Casimir bounds for Cu₁₂Ni₄ as a polyhedron of 6 triangles, 5 quadrilaterals and 4 pentagons

Sites 1, 2, 3, 4, 7, 8, 9, 10, 13, 14, 15, 16 are Cu²⁺ (s = 1/2); sites 5, 6, 11, 12 are Ni²⁺ (s = 1). H = Σ J Sᵢ·Sⱼ over 29 bonds (model values, cm⁻¹):
J = 100 on 1–2, 1–8, 2–9, 7–8, 7–10, 7–15, 8–9, 9–10, 10–16, 15–16
J = 20 on 4–5, 4–6, 5–8, 6–7, 9–12, 10–11, 11–13, 12–13
J = 12 on 5–6, 11–12
J = 10 on 1–3, 2–3, 3–4, 3–13, 4–13, 4–14, 13–14, 14–15, 14–16
Bound E₀, the lowest of its 331,776 energies, by splitting H into solvable pieces.

Bounds are rounded outwards (lower ones down, upper ones up). Gaps, the slack and its shares come from the printed numbers.

If H is a sum of pieces, E₀ is at least the sum of their lowest eigenvalues. S(A) sums the spins on the sites A, so S(A)² = Σ s(s+1) + 2Σ Sᵢ·Sⱼ. Two such spins of sizes a and b, coupled to c (written a ⊗ b → c), have S(A)·S(B) = [c(c+1) − a(a+1) − b(b+1)]/2. Images are under the 4 symmetries generated by (1 2)(4 13)(5 12)(6 11)(7 10)(8 9)(15 16) and (1 15)(2 16)(3 14)(5 6)(7 8)(9 10)(11 12).

Minimizing each bond, E₀ ≥ −10×100×(1/2)×(1/2 + 1) − 9×10×(1/2)×(1/2 + 1) − 8×20×(1/2)×(1 + 1) − 2×12×1×(1 + 1) = −1025.5. That would need S₄·S(3,5,6,13,14) = −3×0.75 − 2×1 = −4.25, below its minimum −2.25.

A star is a site with some of its neighbours. A linear program shares the couplings among stars:
  5 S₄·S(3,5,6,13,14) ≥ −5×(1/2)×(7/2 + 1) = −11.25; likewise S₁₃·S(3,4,11,12,14)
  S₄·S(3,5,6,14) ≥ −(1/2)×(3 + 1) = −2; likewise S₁₃·S(3,11,12,14)
  20 S₇·S(6,8,10,15) ≥ −20×(1/2)×(5/2 + 1) = −35; likewise S₈·S(1,5,7,9), S₉·S(2,8,10,12) and S₁₀·S(7,9,11,16)
  10 S₁·S(2,3,8) ≥ −10×(1/2)×(3/2 + 1) = −12.5; likewise S₂·S(1,3,9), S₁₅·S(7,14,16) and S₁₆·S(10,14,15)
  4 S₄·S(3,5,6) ≥ −4×(1/2)×(5/2 + 1) = −7; likewise S₄·S(5,6,14), S₁₃·S(3,11,12) and S₁₃·S(11,12,14)
  30 S₇·S(8,10,15) ≥ −30×(1/2)×(3/2 + 1) = −37.5; likewise S₈·S(1,7,9), S₉·S(2,8,10) and S₁₀·S(7,9,16)
  40 S₁·S(2,8) ≥ −40×(1/2)×(1 + 1) = −40; likewise S₂·S(1,9), S₁₅·S(7,16) and S₁₆·S(10,15)
  6 S₅·S(4,6) ≥ −6×1×(3/2 + 1) = −15; likewise S₆·S(4,5), S₁₁·S(12,13) and S₁₂·S(11,13)
Pairs in several pieces get their full J: 2×40 + 2×10 = 100 on 1–2; 40 + 30 + 20 + 10 = 100 on 1–8; 5 + 4 + 1 = 10 on 3–4; 6 + 5 + 2×4 + 1 = 20 on 4–5; 2×5 = 10 on 4–13; 2×6 = 12 on 5–6; 2×30 + 2×20 = 100 on 7–8, 7–10 (and pairs equivalent by symmetry). So E₀ ≥ −2×11.25 − 2×2 − 4×35 − 4×12.5 − 4×7 − 4×37.5 − 4×40 − 4×15 = −614.5. No weights do better: ⟨Sᵢ·Sⱼ⟩ = −0.75 on 1–2, 4–5, 7–10; −0.25 on 1–3, 1–8, 3–4, 4–13, 7–8; −1.75 on 5–6; −0.5 on 5–8 (and images) obeys all such inequalities at this energy. But it makes S(4,5,6)² = 4.75 + 2×(−2×0.75 − 1.75) = −1.75, below its minimum 0.75.

Adding triangles:
  3 S₄·S(3,5,6,13,14) ≥ −3×(1/2)×(7/2 + 1) = −6.75; likewise S₁₃·S(3,4,11,12,14)
  5 S₄·S(3,5,6,14) ≥ −5×(1/2)×(3 + 1) = −10; likewise S₁₃·S(3,11,12,14)
  20 S₇·S(6,8,10,15) ≥ −20×(1/2)×(5/2 + 1) = −35; likewise S₈·S(1,5,7,9), S₉·S(2,8,10,12) and S₁₀·S(7,9,11,16)
  10 S₁·S(2,3,8) ≥ −10×(1/2)×(3/2 + 1) = −12.5; likewise S₂·S(1,3,9), S₁₅·S(7,14,16) and S₁₆·S(10,14,15)
  30 S₇·S(8,10,15) ≥ −30×(1/2)×(3/2 + 1) = −37.5; likewise S₈·S(1,7,9), S₉·S(2,8,10) and S₁₀·S(7,9,16)
  40 S₁·S(2,8) ≥ −40×(1/2)×(1 + 1) = −40; likewise S₂·S(1,9), S₁₅·S(7,16) and S₁₆·S(10,15)
  S(3,4,13)² ≥ (1/2)×(3/2) = 0.75; likewise S(4,13,14)²
  6 S(4,5,6)² ≥ 6×(1/2)×(3/2) = 4.5; likewise S(11,12,13)²
Pairs in several pieces get their full J: 2×40 + 2×10 = 100 on 1–2; 40 + 30 + 20 + 10 = 100 on 1–8; 5 + 3 + 2 = 10 on 3–4; 12 + 5 + 3 = 20 on 4–5; 2×3 + 2×2 = 10 on 4–13; 2×30 + 2×20 = 100 on 7–8, 7–10 (and pairs equivalent by symmetry). Subtract the squares' s(s+1) terms, 18×0.75 + 24×2 = 61.5. So E₀ ≥ −2×6.75 − 2×10 − 4×35 − 4×12.5 − 4×37.5 − 4×40 + 2×0.75 + 2×4.5 − 61.5 = −584.5. Bicliques such as S(1,9)·S(2,8) gain nothing.

Any state's mean energy bounds E₀ from above. A collinear state with 2, 4, 6, 8, 10, 12, 13, 15 down frustrates 1–3, 4–6, 4–13, 12–13, 14–16 and gives −10×25 − 2×12 − 6×10 − 6×2.5 + 3×2.5 + 2×10 = −321.5. In a coupled state Sᵢ acts as gᵢS(A) (projection theorem), with g = 1 at first. Joining A to B adds the energy K times the product S(A)·S(B), where K = Σ J gᵢgⱼ over the bonds between them:
  Align S(2,8) to 1: g = 1/2.
  Align S(3,14) to 1: g = 1/2.
  Align S(7,16) to 1: g = 1/2.
  S₁₁ with S₁₂, 1 ⊗ 1 → 1: product (2 − 2 − 2)/2 = −1, K = 12, energy −12; g scales by 1/2 and 1/2.
  S₅ with S₆, 1 ⊗ 1 → 1: product (2 − 2 − 2)/2 = −1, K = 12, energy −12; g scales by 1/2 and 1/2.
  S(11,12) with S₁₃, 1 ⊗ 1/2 → 1/2: product (0.75 − 2 − 0.75)/2 = −1, K = 2×20×(1/2) = 20, energy −20; g scales by (2 − 1)/0.75 = 4/3 and −1/3.
  S(7,16) with S₁₅, 1 ⊗ 1/2 → 1/2: product (0.75 − 2 − 0.75)/2 = −1, K = 2×100×(1/2) = 100, energy −100; g scales by (2 − 1)/0.75 = 4/3 and −1/3.
  S(3,14) with S(5,6), 1 ⊗ 1 → 2: product (6 − 2 − 2)/2 = 1, K = 0, energy 0; g scales by 1/2 and 1/2.
  S(3,5,6,14) with S₄, 2 ⊗ 1/2 → 3/2: product (3.75 − 6 − 0.75)/2 = −1.5, K = 2×10×(1/4) + 2×20×(1/4) = 15, energy −22.5; g scales by (6 − 1.5)/3.75 = 6/5 and −1/5.
  S(7,15,16) with S₉, 1/2 ⊗ 1/2 → 1: product (2 − 0.75 − 0.75)/2 = 0.25, K = 0, energy 0; g scales by 1/2 and 1/2.
  S(7,9,15,16) with S₁₀, 1 ⊗ 1/2 → 1/2: product (0.75 − 2 − 0.75)/2 = −1, K = 2×100×(1/3) + 100×(1/2) = 350/3, energy −350/3; g scales by (2 − 1)/0.75 = 4/3 and −1/3.
  S(2,8) with S(7,9,10,15,16), 1 ⊗ 1/2 → 1/2: product (0.75 − 2 − 0.75)/2 = −1, K = 2×100×(1/2)×(2/3) + 100×(4/9)×(1/2) = 800/9, energy −800/9; g scales by (2 − 1)/0.75 = 4/3 and −1/3.
  S₁ with S(2,7,8,9,10,15,16), 1/2 ⊗ 1/2 → 0: product (0 − 0.75 − 0.75)/2 = −0.75, K = 2×100×(2/3) = 400/3, energy −100.
  S(3,4,5,6,14) with S(11,12,13), 3/2 ⊗ 1/2 → 2: product (6 − 3.75 − 0.75)/2 = 0.75, K = 2×10×(−1/3)×(3/10) + 10×(−1/3)×(−1/5) = −4/3, energy −1.
So E₀ ≤ −2×12 − 20 − 2×100 − 22.5 − 350/3 − 800/9 − 1 = −8515/18, with S = 2 carried by S(3,4,5,6,11,12,13,14).

method | certified E₀ | relative gap to −508.55
29 bonds | ≥ −1025.50 | 102%
+ 150 stars | ≥ −614.50 | 21%
+ 6 triangles | ≥ −584.50 | 15%
+ 6 bicliques | ≥ −584.50 | 15%
+ mixtures of S(A)², S(B)², S(A)·S(B) on pairs, ≤ 6 connected sites, stars or bicliques (0.6 s) | ≥ −566.49 | 11%
SDP, ⟨O†O⟩ ≥ 0 for O linear in the spins (36 moments, <0.1 s) | ≥ −935.57 | 84%
SDP, O quadratic (1565 moments, 4 s) | ≥ −517.51 | 1.8%
collinear | ≤ −321.50 | 37%
coupled | ≤ −473.05 | 7.0%
matrix-product state (80 multiplets kept, S = 1, 3 s) | ≤ −508.55 | 0

Uncertified ⟨Sᵢ·Sⱼ⟩, averaged over images, in the matrix-product state (coupled state in brackets): −0.540 (−0.500) on 1–2, −0.005 (0.000) on 1–3, −0.411 (−0.417) on 1–8, −0.350 (−0.225) on 3–4, −0.242 (−0.438) on 4–5, 0.129 (0.050) on 4–13, −1.437 (−1.000) on 5–6, −0.291 (0.000) on 5–8, −0.315 (−0.361) on 7–8, −0.415 (−0.333) on 7–10. The last split's slack, −508.55 + 584.5 = 75.95, divides among its pieces by how far their means in that state (from unrounded correlations) exceed their minima:
piece | mean | minimum | share with images
20 S₇·S(6,8,10,15) | −28.65 | −35 | 33%
30 S₇·S(8,10,15) | −34.24 | −37.5 | 17%
10 S₁·S(2,3,8) | −9.6 | −12.5 | 15%
5 S₄·S(3,5,6,14) | −5.9 | −10 | 11%
40 S₁·S(2,8) | −38.06 | −40 | 10%
3 S₄·S(3,5,6,13,14) | −3.2 | −6.75 | 9%
6 S(4,5,6)² | 5.45 | 4.5 | 3%
S(3,4,13)² | 1.11 | 0.75 | 1%
Rounding makes the shares total 99%.